NH⁷⁺ at a bond length of 0.8, lowest δ state: a lower bound from the local energy, built term by term

An electron moves around two fixed nuclei on the z axis: A, of charge 7, at z = −0.4, and B, of charge 1, at z = 0.4. Its distances are a from A and b from B. E is the lowest level with angular momentum 2 about the z axis. In atomic units, without the constant Coulomb energy between A and B,
  H = −∇²/2 + V, with V = −7/a − 1/b.
A large variational calculation gives E ≈ −3.41353 (computed), and the continuum for this symmetry starts at 0. The task is to prove a lower bound without a basis set.

Use the prolate spheroidal coordinates λ = 5(a + b)/4 and μ = 5(a − b)/4, and let p = λ² − μ², so that λ ≥ 1, −1 ≤ μ ≤ 1 and V = 15μ/p − 20λ/p. The lowest state is unique and has no nodes beyond those that its symmetry forces, so it is χ times a function of λ and μ, where χ = (x + iy)². As ∇²χ = 0, ∇²(χf) = χΔf, where Δf = ∇²f + 2∇χ·∇f/χ. Then
  |∇λ|² = 25(λ² − 1)/(4p), |∇μ|² = 25(1 − μ²)/(4p), ∇λ·∇μ = 0, Δλ = 75λ/(2p), Δμ = −75μ/(2p).

The local energy of φ = χ exp(−S) is
  W = Hφ/φ = V + ΔS/2 − |∇S|²/2.
For any state ψ of this form, integration by parts gives ⟨ψ|H − W|ψ⟩ = ∫|∇ψ − ψ∇φ/φ|²/2 ≥ 0, so E ≥ inf W (Barta's inequality). Here S must be finite inside the region. It may have cusps, but no kink across a surface, which would add a delta function to W. W is concave in the coefficients of S, so optimizing them is a convex problem with one constraint for each configuration, and only a few constraints are active. Adding a multiple of f to S changes W at the rate Δf/2 − ∇S·∇f. It can raise the best bound by at most its coefficient times the sum of these rates, weighted by the active constraints' Lagrange multipliers. Limits are for ε → 0⁺. Where W diverges, the constraint is that its leading coefficient is not negative, and the rates are those of that coefficient. The rates use the printed coefficients. Multipliers and optimized values are only computed. The multipliers add up to 1, apart from those where W diverges, and negligible ones are left out. “Proved” means that W ≥ the bound, with its denominators cleared, was verified rigorously for all configurations by Bernstein subdivision. Proved bounds are rounded down, and the gaps and their percentages come from the bounds and E as printed.

Start with S = αλ + βμ, for which
  W = −25α²(λ² − 1)/(8p) − 25β²(1 − μ²)/(8p) + 5(15α − 16)λ/(4p) + 15(4 − 5β)μ/(4p).
With β = 0.8 and α = 1.067, E ≥ −3.558 is proved, which leaves a gap of 0.14 to the computed E.
At the optimum, the active constraints are:
  (1) λ = 6, μ = 1 (on the axis, 2.0 from B): W = −25α²/8 + 45α/14 − 15β/28 − 3, multiplier 1
  (2) λ = 1, μ = ε − 1 (at A): εW → 75α/8 + 75β/8 − 35/2, multiplier 0.21
  (3) λ = 1 + ε, μ = 1 (at B): εW → 75α/8 − 75β/8 − 5/2, multiplier 0.16
Constraint (1) lies on μ = 1, where
  W = −25α²/8 + 15(4 − 5β)/(4(λ² − 1)) + 5(15α − 16)λ/(4(λ² − 1)).

Each new term comes from a scan of simple ones, with constants sized from the variational wave function. Every candidate in turn is added, with all the coefficients roughly optimized, and one is picked by how much of the gap it closes, with a penalty for a long Δf. The other candidates shown are sampled afterwards, favouring those that gain, but leaving out any that beat it or nearly tie. Pairs of the candidates shown are tried too, though some may be skipped. A pair is kept only if it looks clearly better than those tried that include the term picked and have no tiny coefficient. The search also tries dropping a term that it added earlier, or changing any constant in it. These tries are reported only when they are adopted.

Round 1. About 45 candidates are tried for a term γf, including these:
  f = 1/(4 − μ), Δf = (50(1 − μ²)/(4 − μ)³ − 150μ/(4 − μ)²)/(4p).
  f = μ⁵, Δf = 125(2μ³ − 5μ⁵)/(2p).
  f = λμ², Δf = 25(λ − 4λμ²)/(2p).
  f = μ/(1 + λ), Δf = (−150μ/(1 + λ) − 150λμ/(1 + λ)² + 50μ(λ² − 1)/(1 + λ)³)/(4p).
With all the coefficients optimized again:
  f | rates at (1), (2), (3) | weighted sum | best γ | bound
  1/(4 − μ) | −0.060, 0.38, −1.0 | −0.14 | −2.3 | −3.428
  μ⁵ | −2.7, 47, −47 | −0.35 | no gain (meaning under about 1% of what is left to gain)
  λμ² | −9.9, −9.4, −9.4 | −13 | −0.025 | −3.465
  μ/(1 + λ) | 0.012, 7.0, −7.0 | 0.36 | no gain
Keep 1/(4 − μ), so that S = αλ + βμ + γ/(4 − μ).
With γ = −2.3, β = 0.954 and α = 1.03, E ≥ −3.4291 is proved, which leaves a gap of 0.016.
At the optimum, the active constraints are:
  (1) λ = 3.22, μ = −0.03 (1.3 from A): multiplier 0.83
  (2) λ = 3.2, μ = −1 (on the axis, 0.88 from A): W = −25α²/8 + 500α/77 + 625β/308 + 25γ/308 − 1975/231, multiplier 0.17
Constraint (2) lies on μ = −1, where
  W = −25α²/8 + 3(25β + γ − 20)/(4(λ² − 1)) + 5(15α − 16)λ/(4(λ² − 1)).

Round 2. About 40 candidates are tried for a term δf, including these:
  f = λ/(3 + λ), Δf = (150λ/(3 + λ) + 50(1 − 4λ²)/(3 + λ)² + 50(λ³ − λ)/(3 + λ)³)/(4p).
  f = ln(5 + λ − μ), Δf = (150(λ + μ)/(5 + λ − μ) + 25(μ² − λ²)/(5 + λ − μ)²)/(4p).
  f = ln(λ² + μ²), Δf = 25(2 + 5λ² + 5μ²)/(2(λ² + μ²)²).
  f = ln(1 + λ − μ), Δf = (150(λ + μ)/(1 + λ − μ) + 25(μ² − λ²)/(1 + λ − μ)²)/(4p).
  f = μ³, Δf = 75(μ − 4μ³)/(2p).
With all the coefficients optimized again:
  f | rates at (1), (2) | weighted sum | best δ | bound
  λ/(3 + λ) | −0.070, −0.074 | −0.071 | −0.17 | −3.4164
  ln(5 + λ − μ) | 0.0076, −0.25 | −0.036 | −0.13 | −3.4236
  ln(λ² + μ²) | −0.48, −0.79 | −0.53 | −0.015 | −3.4207
  ln(1 + λ − μ) | −0.069, −0.50 | −0.14 | −0.051 | −3.4220
  μ³ | −0.055, 6.1 | 0.99 | 0.0026 | −3.4266
Keep λ/(3 + λ), so that S = αλ + βμ + γ/(4 − μ) + δλ/(3 + λ).
With δ = −0.17, γ = −2.3, β = 0.9531 and α = 1.0425, E ≥ −3.4165 is proved, which leaves a gap of 0.0030.
At the optimum, the active constraints are:
  (1) λ = 2.6, μ = −0.03 (1.0 from A): multiplier 0.524
  (2) λ = 6.1, μ = 0 (in the midplane): multiplier 0.35
  (3) λ = 2.6, μ = −1 (on the axis, 0.64 from A): multiplier 0.12
  (4) λ = 6, μ = −1 (on the axis, 2.0 from A): multiplier 0.006

Round 3. Try other constants in the term 1/(4 − μ), written as 1/(1 + k − μ):
  k = 0.5: −3.42699
  k = 1: −3.42217
  k = 10: −3.41546
Keep k = 10, so that S = αλ + βμ + γ/(11 − μ) + δλ/(3 + λ).
With δ = −0.17, γ = −41.8, β = 1.1565 and α = 1.0423, E ≥ −3.41555 is proved, which leaves a gap of 0.0020.
At the optimum, the active constraints are:
  (1) λ = 2.61, μ = −0.34 (0.91 from A): multiplier 0.595
  (2) λ = 6.16, μ = −0.34 (2.3 from A): multiplier 0.35
  (3) λ = 2.6, μ = 1 (on the axis, 0.64 from B): multiplier 0.05
  (4) λ = 6, μ = 1 (on the axis, 2.0 from B): multiplier 0.005

Round 4. About 35 candidates are tried for a term ηf, including these:
  f = μ⁴, Δf = 75(μ² − 3μ⁴)/p.
  f = ln(λ² + μ²).
  f = μ⁵.
  f = μ², Δf = 25(1 − 7μ²)/(2p).
  f = μ²/(0.2 + μ²), Δf = (50(1 − 7μ²)/(0.2 + μ²) + 50(11μ⁴ − 5μ²)/(0.2 + μ²)² + 200(μ⁴ − μ⁶)/(0.2 + μ²)³)/(4p).
  f = 1/(2 − μ), Δf = (50(1 − μ²)/(2 − μ)³ − 150μ/(2 − μ)²)/(4p).
With all the coefficients optimized again:
  f | rates at (1), (2), (3), (4) | weighted sum | best η | bound
  μ⁴ | 0.53, 0.094, −13, −2.1 | −0.31 | −0.00099 | −3.41518
  ln(λ² + μ²) | 0.64, −1.2, −0.063, −1.2 | −0.048 | no gain
  μ⁵ | −0.31, −0.054, −16, −2.7 | −1.0 | −0.00072 | −3.41481
  μ² | 0.64, 0.11, −6.5, −1.1 | 0.089 | 0.014 | −3.41417
  μ²/(0.2 + μ²) | −1.1, −0.20, −0.90, −0.15 | −0.77 | −0.00036 | −3.41522
  1/(2 − μ) | 0.11, 0.020, −3.3, −0.54 | −0.095 | −0.032 | −3.41425
Keep μ², so that S = αλ + βμ + γ/(11 − μ) + δλ/(3 + λ) + ημ².
With η = 0.014, δ = −0.173, γ = −58.93, β = 1.29927 and α = 1.04217, E ≥ −3.41419 is proved, which leaves a gap of 0.00066.

In all, S = 1.04217λ + 1.29927μ − 58.93/(11 − μ) − 0.173λ/(3 + λ) + 0.014μ²
gives E ≥ −3.41419. The gap is 0.46% of the first one, and 0.019% of the binding energy. Optimized, all the terms give −3.41417, and leaving out one that was added earlier would give:
  without 1/(11 − μ): −3.4187
  without λ/(3 + λ): −3.4264